Relaxation rate of a birth–death process with self-repressed production

A count n = 0, 1, 2, … rises by one at rate b(n) = 0.5n + 40/(n + 1) (division + self-repressed production) and falls by one at rate d(n) = 2n + 0.5n(n − 1) + 0.05n(n − 1)(n − 2) (decay + pairwise competition + three-body loss). Bound the generator's gap Δ, with no cut-off on n.

Bounds are rounded outwards (lower ones down, upper ones up), and the constant B in Hardy's inequality is rounded up. Percentages come from the printed bounds.

For any observable f, the differences f(n+1) − f(n) decay under a tridiagonal matrix whose row n is −d(n), a(n) = b(n) + d(n+1), −b(n+1). Constants drop out, so its lowest level is Δ. A positive trial vector with successive ratios v(n) gives Chen's Barta-type bound Δ ≥ inf κ(n), κ = a(n) − d(n)/v(n−1) − b(n+1)v(n).
With v = 1, κ = (3n⁴ + 26n³ + 87n² + 124n + 860)/[20(n + 1)(n + 2)], and runs 21.5, 55/6, 107/15, 7.4, 259/30, 439/42, …. Its least value is at n = 2, so Δ ≥ 107/15.

From π(n+1)/π(n) = b(n)/d(n+1), the equilibrium π runs 0.0026, 0.053, 0.215, 0.332, 0.251, 0.109, 0.030, 0.0058, …, with median 3. Hardy's inequality gives Δ ≥ 1/(4B), where B is the largest product of a tail's probability and the resistance Σ1/(πb) between it and the median. From the unrounded π, the largest on each side are 0.271 × 0.324 for n ≤ 2 and 0.397 × 0.262 for n ≥ 4. So Δ ≥ 1/(4 × 0.105) ≥ 2.38.

To force κ ≥ x, take p(n) = b(n+1)v(n) from the pivots p(n) = a(n) − x − b(n)d(n)/p(n−1):
n | b | d | a | p at x = 8, rounded down | at 8.2, up
0 | 40 | 0 | 42 | 34 | 33.8
1 | 20.5 | 2 | 25.5 | 16.2 | 16.1
2 | 43/3 | 5 | 709/30 | 11.2 | 11
3 | 11.5 | 9.3 | 26.7 | 9.15 | 8.78
4 | 10 | 15.2 | 33 | 8.38 | 7.49
5 | 55/6 | 23 | 253/6 | 9 | 5.82
6 | 61/7 | 33 | 759/14 | – | −3.39
As p(5) ≥ b(6), continue with v = 1. Then κ(6 + j) − 8 ≥ (3j⁴ + 98j³ + 1043j² + 4168j + 5280)/[20(j + 7)(j + 8)] ≥ 0, so Δ ≥ 8. The pivot −3.39 shows that a finite block has a level at or below 8.2, so Δ ≤ 8.2.

The same two tests, with x optimized:
pivots kept | tail v | Δ ≥ | Δ ≤ | width over the best upper bound | seconds
1 | 1 | 7.13 | 42.1 | 431% | 0.1
3 | 1 | 7.39 | 15.4 | 99% | 0.1
4 | 1 | 7.59 | 11.3 | 46% | 0.1
6 | 1 | 8.031 | 8.42 | 4.8% | 0.1
7 | 1 | 8.095 | 8.171 | 0.94% | 0.1
9 | 1 | 8.11023 | 8.11130 | 0.013% | 0.1
10 | 1 | 8.11040 | 8.11050 | 0.0012% | 0.1

So 8.11040 ≤ Δ ≤ 8.11050, a width of 0.0012% of the upper bound. Hardy reaches 29% of that bound, and v = 1 reaches 88%. The test function n has ⟨b⟩/Var n ≈ 11.92/1.459, about 1.01 times that bound (uncertified).